A sum of squares for a Heisenberg magnet on a sawtooth ring of four triangles

Site i has spin sᵢ and spin vector Sᵢ (ħ = 1). Enclose the lowest eigenvalue E₀ of
  H = S₁·S₂ + 2S₁·S₃ + 2S₁·S₇ + S₁·S₈ + S₂·S₃ + S₃·S₄ + 2S₃·S₅ + S₄·S₅ + S₅·S₆ + 2S₅·S₇ + S₆·S₇ + S₇·S₈, with all spins 1/2

Bounds are rounded outwards (lower ones down, upper ones up). Percentages come from the rounded numbers as printed.

The aim is to write the energy as a constant plus squares A†A, whose means cannot be negative. Write [i j] for 4Sᵢ·Sⱼ. For spins ½, [i j]² = 3 − 2[i j] and [i j][j k] + [j k][i j] = 2[i k]. H is unchanged by the site permutations (1 3 5 7)(2 4 6 8) and (1 3)(4 8)(5 7). Average the ground state over the group that these generate, and write ≃ between operators that then have equal means. Let K = 4H ≃ 8[1 2] + 8[1 3], and take
  A₁ = [1 5] + [1 6] + [1 7] − [5 6]
    A₁² = 12 − 4[1 5] + 2[5 7] − 4[1 6] + 2[6 7] − 2[1 7] − 2[1 7][5 6] ≃ 12 − 4[1 5] − 4[1 4] + 2[1 2] − 2[1 2][3 5]
  A₂ = 9 + 2[1 3] + 2[3 4] + 2[3 5] + [4 5]
    A₂² = 120 + 28[1 3] + 32[3 4] + 32[3 5] + 24[4 5] + 8[1 4] + 8[1 5] + 4[1 3][4 5] ≃ 120 + 60[1 3] + 56[1 2] + 8[1 4] + 8[1 5] + 4[1 2][3 5]
Let W = 4A₁² + 2A₂², and compare it with the energy term by term:
operator | coefficient in W | in 15K
[1 2] | 4·2 + 2·56 = 120 | 120
[1 3] | 2·60 = 120 | 120
[1 5] | 4·(−4) + 2·8 = 0 | 0
[1 4] | 4·(−4) + 2·8 = 0 | 0
[1 2][3 5] | 4·(−2) + 2·4 = 0 | 0
1 | 4·12 + 2·120 = 288 | 0
So 15K ≃ W − 288. As ⟨W⟩ ≥ 0, 4E₀ ≥ −96/5 = −19.2.

For an upper bound, take −a + 4b − 3c − d, where a = (1,2)(3,4)(5,7)(6,8), b = (1,7)(2,4)(3,5)(6,8), c = (1,3)(2,4)(5,7)(6,8), d = (1,5)(2,6)(3,4)(7,8) are products of singlets (↑↓ − ↓↑)/√2. Between two of them, Sᵢ·Sⱼ is −3/4 or 3/4 times the overlap if their bonds link i to j in an odd or even number of steps, and otherwise 0. So
  ⟨a|H|a⟩ = (3/4)(−1 − 1 − 2) = −3
  ⟨a|b⟩ = −1/4, ⟨a|H|b⟩ = (−3/16)(−1 − 2 − 2 + 1 − 1 − 2 + 1 − 2) = 3/2
  ⟨a|c⟩ = 1/2, ⟨a|H|c⟩ = (3/8)(−1 − 2 + 1 − 1 − 2) = −15/8
  ⟨a|d⟩ = 1/4, ⟨a|H|d⟩ = (3/16)(−1 + 2 − 1 − 1 − 1 − 2 + 1 − 1) = −3/4
  ⟨b|H|b⟩ = (3/4)(−2 − 2) = −3
  ⟨b|c⟩ = −1/2, ⟨b|H|c⟩ = (−3/8)(−2 − 2 − 2 − 2) = 3
  ⟨b|d⟩ = 1/8, ⟨b|H|d⟩ = (3/32)(1 + 2 − 2 + 1 + 1 − 1 − 2 + 1 + 1 + 2 + 1 − 1) = 3/8
  ⟨c|H|c⟩ = (3/4)(−2 − 2) = −3
  ⟨c|d⟩ = 1/8, ⟨c|H|d⟩ = (3/32)(−1 − 2 + 2 − 1 + 1 − 1 + 2 − 1 − 1 − 2 + 1 − 1) = −3/8
  ⟨d|H|d⟩ = (3/4)(−1 − 1) = −3/2
and ⟨H⟩ = [−3 − 8·(3/2) + 6·(−15/8) + 2·(−3/4) + 16·(−3) − 24·3 − 8·(3/8) + 9·(−3) + 6·(−3/8) − 3/2]/[1 − 8·(−1/4) + 6·(1/2) + 2·(1/4) + 16 − 24·(−1/2) − 8·(1/8) + 9 + 6·(1/8) + 1] = −242/59 ≤ −4.1016.

Hence −4.8 ≤ E₀ ≤ −4.1016, a gap of 17% of the trial energy's depth below the spectrum's mean (at 0). Numerically (uncertified) E₀ ≈ −4.3028, so the lower bound has 71% of the slack.